Pairing of 16 active neutrons in the orbits above ¹³²Sn: quasi-spin bounds

Above a frozen core, the model keeps five levels (f7/2, p3/2, p1/2, h9/2, f5/2) at ε = 0, 0.9, 1.4, 1.6, 2 MeV, with room for Ω = 4, 2, 1, 5, 3 time-reversed pairs. All 16 neutrons are paired (seniority 0). With p_j pairs in level j, and S₊ = Σ S_j₊ creating a pair in any state,
H = 1.8 p₂ + 2.8 p₃ + 3.2 p₄ + 4 p₅ − G S₊S₋, G = 0.06 MeV.
Bound the lowest energy E in this sector.

Bounds are rounded outwards (lower ones down, upper ones up), and the terms that go into them to the safe side. Gaps come from the printed numbers, unless stated otherwise.

The levels are quasi-spins 2, 1, 1/2, 5/2, 3/2, with S_j₊S_j₋ = p_j(Ω_j − p_j + 1). The Fermi sea p = (4, 2, 1, 1, 0) gives E ≤ 9.6 − 0.06·(4·1 + 2·1 + 1·1 + 1·5) = 8.88. The total quasi-spin is ≤ 15/2, so its Casimir gives S₊S₋ ≤ 8·8 = 64 and E ≥ 9.6 − 0.06·64 = 5.76. The state φ that attains 64 fills each level to 8/15, and has energy (8/15)·34.4 − 3.84 ≤ 14.507.

Cauchy–Schwarz. Here the hole ordering S₊S₋ = S₋S₊ + 1 does better. With weights w = 0.074, 0.083, 0.133, 0.45, 0.26 of sum 1, S₋S₊ ≤ Σ S_j₋S_j₊/w_j, so H ≥ Σ f_j(p_j) − 0.06 with convex f_j:
f₁ = −(0.06/0.074)(p + 1)(4 − p), increments −1.622, 0, 1.622, 3.243
f₂ = 1.8 p − (0.06/0.083)(p + 1)(2 − p), increments 1.800, 3.246
f₃ = 2.8 p − (0.06/0.133)(p + 1)(1 − p), increments 3.251
f₄ = 3.2 p − (0.06/0.45)(p + 1)(5 − p), increments 2.800, 3.067, 3.333, 3.600, 3.867
f₅ = 4 p − (0.06/0.26)(p + 1)(3 − p), increments 3.769, 4.231, 4.692
The 8 smallest increments end at 3.246 (next: 3.251) and give p = (4, 2, 0, 2, 0), so E ≥ 0 + 3.6 − 0.4512 + 5.2 − 0.6924 − 0.06 ≥ 7.596.

Two-level pieces. Write H as a sum of four pieces, each with one step of the spectrum and a share of G, so that E is at least the sum of their minima. With q pairs above level k, a piece is tridiagonal in q, for two quasi-spins that Perron–Frobenius makes maximal.
k | piece | quasi-spins | q | lowest ≥
1 | 1.8 q − 0.0054 S₊S₋ | 2, 11/2 | 4 to 8 | 7.0032
2 | 1 q − 0.036 S₊S₋ | 3, 9/2 | 2 to 8 | 0.9776
3 | 0.4 q − 0.018 S₊S₋ | 7/2, 4 | 1 to 8 | −0.0182
4 | 0.8 q − 0.0006 S₊S₋ | 6, 3/2 | 0 to 3 | −0.0241
Piece 1 has diagonal (7.0056, 8.7786, 10.5732, 12.3894, 14.2272) and off-diagonal −0.0054·(√140, √216, √210, √128). Shifted by −7.0032, its pivots are 0.00240, 0.0744, 3.49, 5.38, 7.2 > 0.
Piece 2 has diagonal (1.208, 1.884, 2.704, 3.668, 4.776, 6.028, 7.424) and off-diagonal −0.036·(√126, √240, √300, √288, √210, √96). Shifted by −0.9776, its pivots are 0.230, 0.198, 0.153, 0.144, 1.21, 4.83, 6.4 > 0.
Piece 4 has diagonal (−0.024, 0.773, 1.5724, 2.3742) and off-diagonal −0.0006·(√120, √168, √126). Shifted by 0.0241, its pivots are 0.000100, 0.365, 1.60, 2.4 > 0.
Summing all four, E ≥ 7.938.

Pair vibrations (RPA). Close the lowest two levels, with six pairs and energy 3.6. Let b = S_j₋/√Ω_j above and S_j₊/√Ω_j below. Then b†b is at most the number of excitations and [b, b†] ≤ 1, so Bogoliubov's sum of squares for true bosons, if stable, still bounds H from below. The modes solve
4/z + 2/(z − 1.8) + 1/(2.8 − z) + 5/(3.2 − z) + 3/(4 − z) = 1/0.06.
At z = 2.4843 the left side is at most 1.6102 + 2.9227 + 3.1676 + 6.9862 + 1.9793 < 1/0.06, so this chemical potential is stable, and the roots below that are ≤ 0.2655 and 2.0711. Their shifts from the closed levels give the zero-point energy, and the two extra pairs count at the chemical potential, so E ≥ 3.6 + 2·2.4843 − (0.2655 − 0) − (2.0711 − 1.8) ≥ 8.032.

Barta. No off-diagonal element of H is positive, so E is at least the least local energy Hψ/ψ of any ψ > 0. With the amplitude Π x_j^p_j on each placement of the 8 pairs, Hψ/ψ = Σ 2ε_j p_j − G[8 + (Σ p_j/x_j)(Σ (Ω_j − p_j) x_j)]. For x = 1, 0.882, 0.43, 0.202, 0.11, the five lowest of the 101 fillings p and the highest are
(0, 0, 0, 5, 3): 28 − 0.06·(8 + 52.0253·6.194) ≥ 8.185
(4, 2, 0, 2, 0): 10 − 0.06·(8 + 16.1686·1.366) ≥ 8.194
(4, 2, 1, 1, 0): 9.6 − 0.06·(8 + 13.5437·1.138) ≥ 8.195
(4, 0, 0, 1, 3): 15.2 − 0.06·(8 + 36.2233·3.002) ≥ 8.195
(4, 0, 0, 2, 2): 14.4 − 0.06·(8 + 32.0829·2.91) ≥ 8.318
(0, 2, 1, 5, 0): 22.4 − 0.06·(8 + 29.34564·4.33) ≥ 14.296
So E ≥ 8.185.

The projected BCS state (S₁₊ + 0.44 S₂₊ + 0.15 S₃₊ + 0.068 S₄₊ + 0.028 S₅₊)⁸|0⟩/8! has a squared norm of about 3.58×10⁻⁵, the t⁸ coefficient of (1 + t)⁴ (1 + 0.1936 t)² (1 + 0.0225 t) (1 + 0.004624 t)⁵ (1 + 0.000784 t)³. It has ⟨p⟩ ≈ 3.97, 1.91, 0.694, 1.28, 0.146 and, from unrounded values, Σ 2ε_j⟨p_j⟩ ≤ 10.06912 and ⟨S₊S₋⟩ ≥ 25.84648, so E ≤ 10.06912 − 0.06·25.84648 ≤ 8.5184. Barta's least and greatest local energies Hψ/ψ for a converged ψ > 0 (101 components, 30 ms) give 8.5107 ≤ E ≤ 8.5108, with ⟨p⟩ ≈ 3.96, 1.91, 0.698, 1.29, 0.137. That upper bound is a gain of 0.3692 MeV on the sea, of which this projected state misses 2.1%.

The column G = 0.06 gives the gap from each lower bound above to 8.5108, as a share of that gain. The other two use their own gains, and retuned, unrounded bounds.
method | G = 0.015 | G = 0.06 | G = 0.24 | time
Casimir | 4421% | 745% | 103% | <1 ms
Cauchy–Schwarz | 911% | 248% | 96% | 60 ms
two-level pieces | 579% | 155% | 14% | 0.1 s
bosons | 28% | 130% | 66% | 90 ms
Barta | 231% | 88% | 12% | 50 ms